Rydberg blockade on a 23-site patch of the kagome lattice, at detuning Δ = 2

23 atoms sit on a triangular grid of spacing 1 (dots are empty):
 .   .   1   2   3   .   .
   .   .   4   .   5   .
 .   6   7   8   9  10   .
   .  11   .  12   .  13
14  15  16  17  18  19  20
  21   .  22   .  23   .
A radius of 2.3 blockades 102 pairs. No such pair may be doubly excited. In units of half the Rabi frequency, H = −Σ σˣᵢ − Δk on the allowed configurations, where k counts excited atoms and Δ = 2. Bound the lowest energy E₀.

Bounds, including those on Hψ/ψ, ⟨k⟩ and the cliques' levels, are rounded outwards (lower ones down, upper ones up). Widths come from the printed bounds.

Keeping the blockade only inside the cliques {1,6,7}, {2,3,4,5,8,9}, {10,13,18,19,20}, {11,14,15,16,21}, {12,17,22,23} enlarges the space, which can only lower the energy. Each clique is then a superatom whose drive grows as √size, with lowest level −(2 + √(4 + 4×6))/2 > −3.646, −(2 + √(4 + 4×5))/2 > −3.45, −(2 + √(4 + 4×4))/2 > −3.237 and −(2 + √(4 + 4×3))/2 = −3, so E₀ ≥ −3.646 − 2×3.45 − 3.237 − 3 = −16.783.

Off-diagonal elements are ≤ 0, so E₀ ≥ min Hψ/ψ for any ψ > 0 (Barta). The N(k) configurations with k excitations leave at most F(k) atoms free to be excited. Take ψ = 0.73ᵏ. Then Hψ/ψ (last column) is lowest for an excited set that leaves the most free:
k | N | such a set | its free atoms | F | −k/0.73 − 2k − 0.73F ≥
0 | 1 | {} | {1…23} | 23 | −16.79
1 | 23 | {14} | {1…5,7,8,9,10,12,13,17,18,19,20,22,23} | 17 | −15.78
2 | 151 | {6,21} | {2,3,5,9,10,12,13,17,18,19,20,23} | 12 | −15.5
3 | 328 | {2,6,21} | {10,12,13,17,18,19,20,23} | 8 | −15.95
4 | 182 | {2,6,17,21} | {10,13,20} | 3 | −15.67
5 | 19 | {1,5,14,17,20} | {} | 0 | −16.85
So this ψ gives E₀ ≥ −16.85. From above, ψ = 0.85ᵏ weights the rows by N×0.7225ᵏ ≈ 1, 16.6, 78.8, 124, 49.6, 3.74. The unrounded weights give ⟨k⟩ ≥ 2.787, so E₀ ≤ −(2 + 2/0.85)⟨k⟩ ≤ −12.13.

Now let ψ be any function of k. Barta gives E₀ ≥ −15.9 if every ratio r(k) = ψ(k+1)/ψ(k) has F(k)r(k) ≤ 15.9 − 2k − k/r(k−1). Rounding each down:
  r(0) = 15.9/23 → 0.6913
  r(1) = (15.9 − 2 − 1/0.6913)/17 → 0.7325
  r(2) = (15.9 − 4 − 2/0.7325)/12 → 0.7641
  r(3) = (15.9 − 6 − 3/0.7641)/8 → 0.7467
  r(4) = (15.9 − 8 − 4/0.7467)/3 → 0.8476
and finally 15.9 − 10 − 5/0.8476 ≈ 0.00099 ≥ 0. This is a tridiagonal eigenproblem with squared off-diagonals (k+1)F(k) = 23, 34, 36, 32, 15. Rayleigh's upper bound replaces F(k) by its mean (k+1)N(k+1)/N(k), giving 23, 2²×151/23 ≈ 26.3, 3²×328/151 ≈ 19.5, 4²×182/328 ≈ 8.88, 5²×19/182 ≈ 2.61.

Barta's and Rayleigh's bounds, each optimized separately, with parameters counted after symmetry and widths relative to the 3.308 that driving provably gains below −10:
  ψ(k), from the two tridiagonal eigenvalues (5 parameters): [−15.8996, −12.3842], 106%
  a factor per excited atom (23 parameters): [−15.9250, −13.1693], 83%
  × a function of k (27 parameters, 0.1 s): [−14.7433, −13.1848], 47%
  × a factor per free atom (50 parameters, 0.3 s): [−13.7887, −13.2567], 16%
  eigenvector (all 704 configurations): [−13.3081, −13.3080]

Elsewhere ψ(k) gives [−4.50, −4.07] at Δ = −4, [−10.07, −7.99] at Δ = 0 and [−100.76, −100.13] at Δ = 20. For large Δ the ends approach −5Δ − 15/Δ and −5Δ − 2.61/Δ.